Ge–H stretches of 2,5-dihydro-1H-germole with 3 quanta

In 2,5-dihydro-1H-germole (SMILES C1=C[CH2][GeH2][CH2]1), take 2 Ge–H bonds that share their Ge atom, namely those of the GeH₂ group, and no other motion. With Δrᵢ a bond's extension and Morse parameters a = 1.46 Å⁻¹, let xᵢ = aᵢΔrᵢ ∈ ℝ, pᵢ = −i∂/∂xᵢ and yᵢ = 1 − exp(−xᵢ). Masses, angles and B3LYP/def2-SVP force constants, rounded, give in cm⁻¹

H = 36.1(p₁² + p₂²) − 0.31p₁p₂ + 31000(y₁² + y₂²) + 170y₁y₂.

With eigenvalues E₀ ≤ E₁ ≤ … counted by multiplicity, enclose the cluster E₆ to E₉, in which the bonds share 3 quanta. All claims are about this model, not about experiment.

Bounds, including derived ones and the highest Ritz value, are rounded outwards (lower ones down, upper ones up), and the fraction paid for each cross term is rounded up. Percentages come from the printed numbers.

Uncoupled, the Morse levels are 2115.750(v + ½) − 36.1(v + ½)². In products of those states the cluster's diagonal energies are 8012.1 for |30⟩, |03⟩; 8156.9 for |21⟩, |12⟩. Moving one quantum gives elements such as ⟨30|H|21⟩ = −2.6 and ⟨21|H|12⟩ = −2.9; for harmonic bonds 1 and 2 with a single quantum it would be −0.155·29.30 + 85/29.30 = −1.6, where 29.30 is √(31000/36.1). The eigenvalues of this block are the usual local-mode estimate, and are not bounds.

To count levels, pay for each cross term out of its two squares (2|ab| ≤ a² + b²). That leaves 0.995 of the pᵢ² terms and 0.997 of the yᵢ² terms, so H is at least a sum of Morse oscillators with levels 2107.286(v + ½) − 35.9195(v + ½)². It gives E₆ ≥ 7980.1, which is 31.9 too low. But it has just 10 states with at most 3 quanta, and the lowest of the others, |04⟩, proves E₁₀ ≥ 9800.

That is 1640 above the highest Ritz value in those 10 products, 8159.92, so Temple's inequality, with that Ritz vector's variance, gives E₉ ≥ 8159.73. For the other levels it would divide by spacings inside the cluster. Lehmann's method needs only the outer gap: if (H − λ)(H − 9800) is negative on a j-dimensional space, then E_(10−j) > λ. The table gives the distance between Lehmann's and Ritz's bounds before rounding (but with their floating-point margins), for three levels and for the widest in the cluster, which is also given relative to the cluster's spread of 148.

quanta in the basis | functions | E₀ | E₆ | E₉ | widest | widest/spread | time
≤ 3 | 10 | 3.2×10⁻⁵ | 0.11 | 0.18 | 0.18 | 0.12% | 20 ms
≤ 5 | 21 | 2.5×10⁻⁷ | 0.013 | 0.013 | 0.030 | 0.020% | 30 ms
≤ 7 | 36 | 4.3×10⁻⁸ | 0.00022 | 0.00013 | 0.00039 | 0.00026% | 30 ms
≤ 9 | 55 | 5.5×10⁻⁸ | 5.2×10⁻⁶ | 2.8×10⁻⁶ | 6.6×10⁻⁶ | 4.5×10⁻⁶% | 40 ms

The best enclosures are 2097.73702 ≤ E₀ ≤ 2097.73703 and the following. The last column is the Ritz state's weight on products with all quanta in one bond, uncertified.

level | enclosure | block's eigenvalue | which is | weight
E₆ | [8011.99547, 8011.99548] | 8012.0463 | too high | 1.00
E₇ | [8012.00912, 8012.00914] | 8012.0600 | too high | 1.00
E₈ | [8153.94216, 8153.94218] | 8153.9935 | too high | 0.0003
E₉ | [8159.83572, 8159.83574] | 8159.8851 | too high | 0.0003

The same calculation encloses the lower clusters. The lowest 2 levels of a cluster span [3.1154, 3.1155] with 1 quantum, [0.23280, 0.23282] with 2 and [0.013640, 0.013670] with 3. So for these Ge–H bonds the span provably shrinks from 1 to 3 quanta.

Gaps and ratios use the printed bounds unless stated. Intermediate decimals and uncertified values are each rounded from full precision.